15 spin-polarized fermions on Haldane's sphere at 2l = 29 with Gaussian repulsion

N = 15 spin-polarized fermions share the 30 orbitals of one Landau level on a sphere, a finite shell with l = 29/2. That is one flux quantum below the value 2l = (7/3) N − 5 of Jain's ν = 3/7 state. With n_m the number of pairs of angular momentum 2l − m (m odd), and Haldane's pseudopotentials V_m as coefficients,
H = 0.472 n₁ + 0.229 n₃ + 0.114 n₅ + 0.059 n₇ + 0.031 n₉ + 0.017 n₁₁ + 0.01 n₁₃ + 0.006 n₁₅ + 0.004 n₁₇ + 0.003 n₁₉ + 0.002 n₂₁ + 0.001 n₂₃ + 0.001 n₂₅ + 0.001 n₂₇ + 0.001 n₂₉.
These are the rounded values for exp(−r²/8) in the n = 0 Landau level, with r the chord in magnetic lengths ℓ and radius √(29/2). There is no neutralizing background. Bound the ground-state energy E.

Bounds are rounded outwards (lower ones down, upper ones up), and the certificate's constant down. Gaps come from the printed numbers.

The 15 numbers n_m ≥ 0 sum to 105. Spread evenly over the pair states they give 12.047, the mean energy of all 1.6×10⁸ states. The occupations 110000001111111100000001111100 of the L_z orbitals give E ≤ 10.452. An unrestricted determinant (0.8 s) gives E ≤ 10.342. Gaps to the best upper bound are given as shares of the 1.705 gained below that mean.

Minimizing ⟨H⟩ over mean n_m, under conditions that every state obeys, bounds E from below. The rank-k density multipole has the square G_k = 15 + 2 Σ R_k(m) n_m ≥ 0, where the 6j symbol in R_k(m) = 30(−1)^m{29/2 29/2 29−m; 29/2 29/2 k} makes it a polynomial in x = (29 − m)(30 − m)/449.5 − 1: R₁ = x, R₂ = (2697 x² + 6 x − 899)/1792.
With G₁ alone, the minimum 3.205 has n₉ ≈ 101.49 and n₁₁ ≈ 3.51, where R₁ ≈ −0.066, −0.239 and G₁ = 0. Dually, with rounded multipliers, every V_m ≥ 0.0362 + 0.0807 R₁, and Σ R_k n_m ≥ −7.5, so E ≥ 105·0.0362 − 7.5·0.0807 ≥ 3.195.
With G₁ and G₂ alone, the minimum 6.756 has n₅ ≈ 36.82, n₇ ≈ 42.95 and n₂₉ ≈ 25.23, where R₂ ≈ −0.332, −0.477, 1.000 and G₁ = G₂ = 0. Dually, again with rounded multipliers, every V_m ≥ 0.0854 + 0.1897 R₁ + 0.1053 R₂, so E ≥ 105·0.0854 − 7.5·0.2950 ≥ 6.754.
With G₁, …, G₃ alone, the minimum 8.959 has n₃ ≈ 20.59, n₅ ≈ 35.35, n₁₅ ≈ 9.42 and n₁₇ ≈ 39.64, where R₃ ≈ −0.400, −0.415, 0.425, 0.288 and G₁ = G₂ = G₃ = 0.
With G₁, …, G₄ alone, the minimum 9.386 has n₃ ≈ 32.05, n₅ ≈ 13.69, n₁₃ ≈ 46.18, n₁₅ ≈ 2.66 and n₂₉ ≈ 10.43, where R₄ ≈ −0.391, −0.006, −0.096, −0.335, 1.000 and G₁ = G₂ = G₃ = G₄ = 0.
Each row gives the bound, and the multipole that its minimum violates most, both from unrounded n_m.
conditions | E ≥ | gap | worst multipole | time
G_k, k ≤ 1 | 3.205 | 419% | G₂ = −88 | <1 ms
G_k, k ≤ 2 | 6.756 | 210% | G₃ = −82 | 1 ms
G_k, k ≤ 3 | 8.959 | 81% | G₄ = −42 | 2 ms
G_k, k ≤ 4 | 9.386 | 56% | G₁₁ = −41 | 2 ms
G_k, k ≤ 5 | 9.460 | 52% | G₁₃ = −21 | 3 ms
G_k, k ≤ 6 | 9.460 | 52% | G₁₃ = −21 | 3 ms
G_k, k ≤ 8 | 9.460 | 52% | G₁₃ = −21 | 4 ms
G_k, k ≤ 10 | 9.461 | 52% | G₁₃ = −20 | 5 ms
G_k, k ≤ 12 | 9.464 | 51% | G₁₃ = −20 | 8 ms
G_k, k ≤ 16 | 9.478 | 51% | G₂₃ = −1.6 | 10 ms
G_k, k ≤ 20 | 9.478 | 51% | G₂₃ = −1.6 | 30 ms
G_k, k ≤ 28 | 9.478 | 51% | all ≥ 0 | 40 ms
Onsager's choice, subtracting the potential's own multipole expansion, gives 9.395 (gap 56%).

A rounded certificate for the full linear program subtracts
0.1396 G₁ + 0.1111 G₂ + 0.0542 G₃ + 0.0172 G₄ + 0.0035 G₅ + 0.0004 G₁₁ + 0.0009 G₁₂ + 0.0017 G₁₃ + 0.001 G₁₄ + 0.0006 G₁₅ + 0.0001 G₂₃
from H, leaving the constant −4.954500 and pair energies ≥ 0.137370. So E ≥ 105·0.137370 − 4.954500 ≥ 9.469. The best trial state's excess of 0.873 over that sits, by unrounded values, in G₂ (34%), G₃ (29%), G₁ (16%), G₄ (13%) and G₅ (3%), with the other 5% in smaller terms. The unrounded certificate, which isn't printed, proves the stronger 9.478.

For cubic O, O†O + OO† has no three-body part, so it constrains the n_m too. Its positivity for O = a†a†a† (T1: 39 blocks up to 5×5, 0.1 s) gives 9.662 (gap 40%). Adding O = a†a†a (T2: 43 blocks up to 15×15, 0.3 s) gives 9.769 (gap 34%). In all, 9.769 ≤ E ≤ 10.342, with the lower bound from the run with T2, whose own certificate isn't printed.

The mean n_m for m ≤ 19 at each optimum, and the structure factor from all the unrounded n_m (uncertified):
m | x | spread evenly | linear program | + T1, T2 | best trial
1 | 0.81 | 13.76 | 1.78 | 5.54 | 8.41
3 | 0.56 | 12.79 | 28.95 | 20.15 | 15.97
5 | 0.33 | 11.83 | 10.89 | 11.71 | 13.20
7 | 0.13 | 10.86 | 0 | 9.01 | 9.69
9 | −0.07 | 9.90 | 9.17 | 10.21 | 8.96
11 | −0.24 | 8.93 | 16.12 | 10.15 | 9.46
13 | −0.39 | 7.97 | 15.87 | 8.74 | 9.37
15 | −0.53 | 7.00 | 1.88 | 7.06 | 8.17
17 | −0.65 | 6.03 | 1.68 | 5.84 | 6.28
19 | −0.76 | 5.07 | 3.07 | 5.05 | 4.53
G_k/15 for k = 1, …, 12, linear program: 0, 0, 0, 0, 0, 1.69, 3.48, 0.55, 0.64, 0.66, 0, 0.
+ T1, T2: 0.00, 0.03, 0.11, 0.33, 0.69, 1.28, 1.49, 1.06, 0.72, 0.48, 0.35, 0.28.
Best trial: 0.07, 0.18, 0.31, 0.45, 0.57, 1.29, 0.86, 0.78, 0.66, 0.58, 0.51, 0.45.

Adding ⟨H⟩ ≤ 10.342 and extremizing each quantity proves that every ground state has 5.17 ≤ ⟨n₁⟩ ≤ 12.24, 5.28 ≤ ⟨n₃⟩ ≤ 22.17, 2.15 ≤ ⟨G₆⟩ ≤ 34.95 and G₁ ≤ 4.48. As L(L + 1) = 224.75 G₁, its angular momentum is L ≤ 61/2, out of a possible 225/2.